Casimir inequalities for a spin-(3/2, ½, 1) Heisenberg strip with three sites, one square and one pendant spin per cell

Each cell n ∈ ℤ has spins aₙ, bₙ and cₙ of lengths 3/2, ½ and 1 (ħ = 1), and

H = Σₙ [aₙ·bₙ + aₙ·bₙ₊₁ + bₙ·aₙ₊₁ + bₙ·cₙ].

Bound the ground-state energy per cell, e, in exact rationals by adding angular momenta.

Bounds and percentage ranges are rounded outwards (lower ends down, upper ends up), but a fraction's decimal after ≈ is rounded to the nearest. The gap and percentages come from the printed bounds.

Averaged over n, let x = ⟨aₙ·bₙ⟩, y = ⟨aₙ·bₙ₊₁ + bₙ·aₙ₊₁⟩/2 and z = ⟨bₙ·cₙ⟩, so that e = x + 2y + z. A block here is two groups of spins, with one coupling inside each and one between them. The pairs in a group of total length A add up to [A(A + 1) − Σs(s + 1)]/2, and groups of lengths A ≥ B have a scalar product in [−B(A + 1), AB]. A block's lowest level, averaged over its images under the lattice's symmetries, is a linear inequality on the means, and a linear program combines these.

Single bonds give x ≥ −5/4, y ≥ −5/4 and z ≥ −1, so e ≥ −5/4 − 5/2 − 1 = −19/4 = −4.75.

Blocks of three spins:
- b₁·(a₁ + c₁) ≥ −½×(5/2 + 1), so x + z ≥ −7/4 (the last optimum had −9/4).
- b₂·(a₁ + a₃) ≥ −½×(3 + 1), so y ≥ −1 (was −5/4).
Then e = (x + z) + 2y ≥ −7/4 − 2 = −15/4 = −3.75. An optimal point is x = −1, y = −1, z = −3/4.

Blocks of four spins:
- b₂·(a₁ + a₂ + a₃) ≥ −½×(9/2 + 1), so x + 2y ≥ −11/4 (was −3).
- b₁·(a₁ + c₁ + a₂) ≥ −½×(4 + 1), so x + y + z ≥ −5/2 (was −11/4).
- b₂·(a₁ + c₂ + a₃) ≥ −½×(4 + 1), so 2y + z ≥ −5/2 (was −11/4).
Then e = (1/3)(x + 2y) + (2/3)(x + y + z) + (1/3)(2y + z) ≥ −11/12 − 5/3 − 5/6 = −41/12 ≈ −3.4167. An optimal point is x = −11/12, y = −11/12, z = −2/3.

Blocks of five spins:
- b₂·(a₁ + a₂ + c₂ + a₃) ≥ −½×(11/2 + 1), so x + 2y + z ≥ −13/4 (was −41/12).
Then e = (x + 2y + z) ≥ −13/4 = −3.25. An optimal point is x = −3/4, y = −3/4, z = −1. Such blocks of six gain nothing in x, y and z alone.

All two-group blocks of up to six among nine consecutive spins (ordered a₁, b₁, c₁, a₂, …), with 18 unknowns, stay at −13/4.

From above, take products of blocks in which two groups at full length are coupled to their least total spin. The projection theorem gives the moments, and a bond between blocks has their product. Periods of 1, 2 and 3 cells were searched.
- Single spins, repeated every cell: point a₁, c₁ up and b₁ down. Then x = −3/4, y = −3/4 and z = −1/2, so e ≤ −11/4 = −2.75.
- Pairs: nothing lower was found.
- Up to five spins, repeated every two cells: couple a₁ + c₁ + a₂ (spin 4) with b₁ + b₂ (spin 1) to total spin 3, pointing up, so that, for example, ⟨b₁·c₁⟩ = −5/8, ⟨a₁·b₁⟩ = −15/16, ⟨cᶻ₁⟩ = 15/16, ⟨aᶻ₁⟩ = 45/32 and ⟨bᶻ₁⟩ = −3/8; point c₂ up. Then x = −15/16, y = (−2×15/16 − 2×135/256)/4 = −375/512 and z = (−5/8 − 3/8)/2 = −1/2, so e ≤ −743/256 ≈ −2.9023.

Numerically, locally translation-invariant density matrices on 8 spins certify e ≥ −3.242 (3 s for the best cluster tried), and a matrix-product state of bond dimension 32 certifies e ≤ −3.215 (1 s). The gap between the rational bounds −13/4 and −743/256 is 0.348, about 11% of |e| ≈ 3.215. By the numerical bounds, the rational lower bound's own error is 2 to 11% of that gap.

The matrix-product state has x = −0.879, y = −0.868 and z = −0.601 (uncertified).

With coupling J on the z bonds, e = x + 2y + Jz. The inequalities above give:

J | optimal x, y, z | e ≥
0 to 1 | −5/4, −3/4, −1/2 | −11/4 − (1/2)J
1 to 4 | −3/4, −3/4, −1 | −9/4 − J